Lower bounds from spin-reflection positivity for a C₁₂H₁₂ hydrocarbon with one square in the Pariser–Parr–Pople model

The molecule is C₁₂H₁₂, with the SMILES C=CC=CC=C1C(=C)C=C1C=C. Its 12 carbons, numbered in that order, have one π orbital each, and the 12 bonds are 1–2–…–8, 9–10–11–12, 6–10 and 7–9. The Hamiltonian is H = −t Σ hᵢⱼ + U Σ nᵢ↑nᵢ↓ + Σ Vᵢⱼ(nᵢ − 1)(nⱼ − 1), where hᵢⱼ = Σσ (c†ᵢσ cⱼσ + h.c.) hops along a bond. Here t = 2.4 eV and U = 8 eV. The geometry is idealized as flat, with bonds of 1.4 Å, regular rings, radial bonds from the rings and 120° angles in the chains; 1–2–3–4, 2–3–4–5, 3–4–5–6, 4–5–6–10 and 6–10–11–12 are trans. The last sum has each pair of atoms once. At r Å apart, Vᵢⱼ is the screened form U/(2√(1 + 0.6117r²)) rounded to 0.01 eV, which at the shortest distances gives 2.70 eV at 1.40 Å, 2.17 eV at 1.98 Å and 1.87 eV at 2.42 Å.

E(M) is the lowest energy of this finite lattice model with 12 π electrons and Sᶻ = M, that is, with total spin at least M. We certify these energies and the spin gap.

Bounds are rounded outwards (lower ones down, upper ones up), unless marked ≈. Differences and percentages come from the printed numbers, and errors marked < are rounded up.

Atoms 1, 3, 5, 7, 10 and 12 form one sublattice, against six in the other, and we start from half the difference, M = 0. Exchange particles and holes for the down spins, with a sign on one sublattice. A state becomes a 924×924 matrix W, indexed by the occupations a of six up electrons and b of six down holes. H acts as L(W) = TW + WT + D∘W, where T is the spinless hopping, ∘ multiplies entries, and D(a, b) = ½Σᵢⱼ Vᵢⱼ(aᵢ − bᵢ)(aⱼ − bⱼ) with Vᵢᵢ = 8 eV. Moving one electron from atom 1 to 2 costs D = 8 − 2.7 = 5.3 eV. The matrix V has no eigenvalue below 4.57 eV, so the cross term −a·Vb is minus a Gram matrix.

Replacing a Hermitian W by |W| can't raise that term and changes no other, so some lowest state has W₀ ⪰ 0 (Lieb). If W ≻ 0 and L(W) ⪰ eW, then E(0) tr(W₀W) = tr(W₀L(W)) ≥ e tr(W₀W). This matrix form of Barta's bound needs only 924×924 factorizations for 853,776 amplitudes. The Hückel levels are ±5.728, ±4.171, ±3.116, ±2.664, ±1.218 and ±0.791 eV. W = 1 has L(W) = 2T, so the lowest six give e ≈ 2×(−17.688) = −35.376 eV. The best determinant found gives −19.83603 eV and a converged Lanczos vector −22.20641 eV. Errors below are measured from the latter, as shares of the correlation energy between the two, 2.37038 eV.

The matrix exp(−βT) is a projected spin-density-wave state, and multiplying its entries by exp(−gD), a Jastrow factor, keeps it positive (β and g are in 1/eV). With tr W² = 1 and δ = 10⁻⁷ added to the diagonal, the largest e and the Rayleigh quotient bracket E(0) (a dash is below −100):

β | g = 0 | g = 0.02 | g = 0.05 | g = 0.07 | g = 0.1
0.2 | [−25.1, −18.0] | [−25.5, −17.3] | [−26.4, −16.1] | [−27.0, −15.1] | [−27.9, −13.7]
0.4 | [–, −20.4] | [−59, −20.7] | [−23.6, −20.6] | [−23.9, −20.3] | [−24.8, −19.3]
0.5 | [–, −20.3] | [−88, −20.9] | [−28.2, −21.32] | [−23.3, −21.1] | [−24.1, −20.5]
1 | [–, −19.4] | [–, −20.5] | [−56, −21.55] | [−41, −21.87] | [−33, −21.82]
2 | [–, −18.8] | [–, −19.9] | [−92, −21.1] | [−73, −21.59] | [−57, −21.71]
5 | [–, −18.7] | [–, −19.8] | [–, −21.0] | [–, −21.50] | [–, −21.64]

The best lower bound here, at β = 0.5 and g = 0.07, errs by 46%, and the best upper bound, at β = 1 and g = 0.07, by 14%. The latter state's own lower bound is worse than that of W = 1. Lanczos vectors grown from W = 1 needn't be positive, so δ is tuned for their lower bounds.

steps | least eigenvalue of W | δ | E(0) ≥ | error | E(0) ≤ | error
4 | −0.03 | 0.1 | −28.49 | 265% | −17.786 | 186%
8 | −0.01 | 0.1 | −24.78 | 109% | −21.493 | 30%
12 | −0.008 | 0.1 | −28.01 | 245% | −22.130 | 3.2%
16 | −8×10⁻⁴ | 0.01 | −26.85 | 196% | −22.2024 | 0.17%
24 | −4×10⁻⁵ | 3×10⁻⁴ | −23.28 | 45% | −22.20639 | 0.00084%
32 | −3×10⁻⁶ | 10⁻⁵ | −22.274 | 2.9% | −22.20641 | <0.0005%

After 88 Lanczos steps, W's eigenvalues begin 0.813, 0.313, 0.247, 0.187 and 0.180, and 18 of the 924 are below 10⁻⁷. With δ = 10⁻⁹ it proves −22.20642 ≤ E(0) ≤ −22.20641 eV, in 7.4 s. Other sectors go the same way.

M | size of W | free electrons | E(M) ≥ | E(M) ≤ | E(M) − E(M − 1)
0 | 924 | −35.376 | −22.2065 | −22.2064 | –
1 | 792 | −33.794 | −21.2182 | −21.2181 | [0.9882, 0.9884]
2 | 495 | −31.358 | −19.7353 | −19.7352 | [1.4828, 1.4830]
3 | 220 | −26.030 | −16.3085 | −16.3083 | [3.4267, 3.4270]
4 | 66 | −19.798 | −12.4613 | −12.4612 | [3.8470, 3.8473]
5 | 12 | −11.456 | −7.4092 | −7.4091 | [5.0520, 5.0522]
6 | 1 | 0.000 | 0.0000 | 0.0000 | [7.4091, 7.4092]

So the ground state is a singlet, and the lowest state of higher spin is 0.9882 to 0.9884 eV above it, against 1.582 eV for free electrons.